Lower bounds from smaller clusters, for charges (+2, −3, +3, −2) of masses (5, 2, 1, 1) in a plane

Four point charges move in a continuous plane, with H = Σ pᵢ²/2mᵢ + Σᵢ<ⱼ qᵢqⱼ/rᵢⱼ and ħ = 1. Particles 1 to 4 have charges +2, −3, +3, −2 and masses 5, 2, 1, 1. E is the bottom of the spectrum, at zero total momentum. Labels such as 12 name groups of particles. Bound E by splitting H.

Bounds are rounded outwards (lower ones down, upper ones up). Gaps, and percentages of them, come from the printed numbers.

If H is split into pieces, E is at least the sum of their ground energies. An attraction −g/r with kinetic energy νk²/2, where the momentum k is conjugate to the separation, has the ground energy −2g²/ν. An isolated pair has ν = 1/mᵢ + 1/mⱼ:
attracting pairs | g | ν | energy alone
12 | 6 | 0.7 | −720/7
14 | 4 | 1.2 | −80/3
23 | 9 | 1.5 | −108
34 | 6 | 2 | −36

Drop the repulsions (13, 24) and divide each particle's kinetic energy equally among its attractions. Rounded down, the pairs get ν₁₂ = 0.35; ν₁₄ = 0.6; ν₂₃ = 0.75; ν₃₄ = 1, so E ≥ −2[36/0.35 + 16/0.6 + 81/0.75 + 36/1] ≥ −547.05. Better, particle 1 gives 0.8 to 12 and 0.2 to 14; 2 gives 0.97 to 12 and 0.03 to 23; 3 gives 0.96 to 23 and 0.04 to 34; 4 gives 0.39 to 14 and 0.61 to 34. Then ν₁₂ = 0.645; ν₁₄ = 0.43; ν₂₃ = 0.975; ν₃₄ = 0.65, and E ≥ −2[36/0.645 + 16/0.43 + 81/0.975 + 36/0.65] ≥ −462.97.

At zero total momentum p₁ can be eliminated, and any combination Σcₙpₙ with cⱼ − cᵢ = 1 (and c₁ = 0) is conjugate to the separation of i and j. A semidefinite program picks
k₁₂ = p₂ + 0.588p₃ + 0.344p₄, ν₁₂ = 0.618
k₁₄ = 0.128p₂ + 0.252p₃ + p₄, ν₁₄ = 0.676
k₂₃ = −0.224p₂ + 0.776p₃ + 0.18p₄, ν₂₃ = 1.26
k₃₄ = −0.073p₂ − 0.4p₃ + 0.6p₄, ν₃₄ = 1.133
To three decimals, Σνk² is 0.698p₂² + 1.197p₃² + 1.198p₄² + 0.399p₂·p₃ + 0.397p₂·p₄ + 0.399p₃·p₄, and twice the kinetic energy is 0.7p₂² + 1.2p₃² + 1.2p₄² + 0.4p₂·p₃ + 0.4p₂·p₄ + 0.4p₃·p₄. Unrounded, the latter minus the former is positive semidefinite. So E ≥ −2[36/0.618 + 16/0.676 + 81/1.26 + 36/1.133] ≥ −355.97.

A triple can also keep part of a repulsion. Each takes a positive part of the kinetic form, which fixes its three ν (rounded here, with their shares of the isolated values; the rest of each is spent in triples that lack that pair). Its energy is at least inf (hφ)/φ for its Hamiltonian h and any φ > 0 (Barta). Here log φ is a polynomial of 255 terms in compactified distances, and Bernstein expansions verify the infimum. With optimized shares:
124: potential −1.8/r₁₂ − 3.8/r₁₄ + 2.82/r₂₄, with ν₁₂ = 0.2144 (31%), ν₁₄ = 0.7525 (63%), ν₂₄ = 0.3685 (25%). Its pair 14 alone would have −38.38, and the triple is above −38.991.
123: potential −4.2/r₁₂ − 6.75/r₂₃ + 5.88/r₁₃, with ν₁₂ = 0.4768 (68%), ν₂₃ = 1.0342 (69%), ν₁₃ = 0.4251 (35%). Its pair 23 alone would have −88.11, and the triple is above −90.392.
234: potential −2.25/r₂₃ − 5.76/r₃₄ + 3.18/r₂₄, with ν₂₃ = 0.4487 (30%), ν₃₄ = 1.5222 (76%), ν₂₄ = 0.4235 (28%). Its pair 34 alone would have −43.59, and the triple is above −44.641.
134: potential −0.2/r₁₄ − 0.24/r₃₄ + 0.12/r₁₃, with ν₁₄ = 0.06513 (5.4%), ν₃₄ = 0.08670 (4.3%), ν₁₃ = 0.00329 (0.27%). Its pair 34 alone would have −1.329, and the triple is above −2.493, by a smaller φ of 71 terms.
So E ≥ −38.991 − 90.392 − 44.641 − 2.493 ≥ −176.52.

From above, 200 correlated Gaussians give E ≤ −158.61, in ball arithmetic. Relative to that energy:
pieces | E ≥ | gap | seconds
pairs, equal shares | −547.05 | 245% | –
pairs, tuned shares | −462.97 | 192% | –
pairs, mixed momenta | −355.97 | 124% | 0.05
triples | −176.52 | 11% | 510
Thus −176.52 ≤ E ≤ −158.61, from the row for triples. Triples close 91% of the gap that pairs leave.

The rest is uncertified. The triples' own trial energies add up to −173.33, so up to about 18% of their gap comes from bounding them, and the rest from the splitting. With the repulsions dropped, the best triples would give about −343. In the Gaussian state the repulsion is 63.6 (13) and 47.3 (24), or 56% of the pairs' gap of 197.36. Each triple's mean in that state exceeds its bound. The last column is the loss, relative to |E|, of the best splitting without that triple and its copies.
triple | mean | excess, over all copies | loss without it
124 | −33.746 | 5.245 | 6.2%
123 | −84.671 | 5.721 | 40%
234 | −38.526 | 6.115 | 16%
134 | −1.669 | 0.824 | under 0.5%

The relaxations' optimal ⟨1/r⟩, beside the Gaussian state's:
pairs | coupling | pairs' optimum | triples' optimum | Gaussians
12 | −6 | 38.8 | 26 | 28.7
13 | +6 | dropped | 8.8 | 10.6
14 | −4 | 23.7 | 13 | 9.74
23 | −9 | 28.6 | 18 | 17.0
24 | +6 | dropped | 7.4 | 7.88
34 | −6 | 21.2 | 12 | 10.7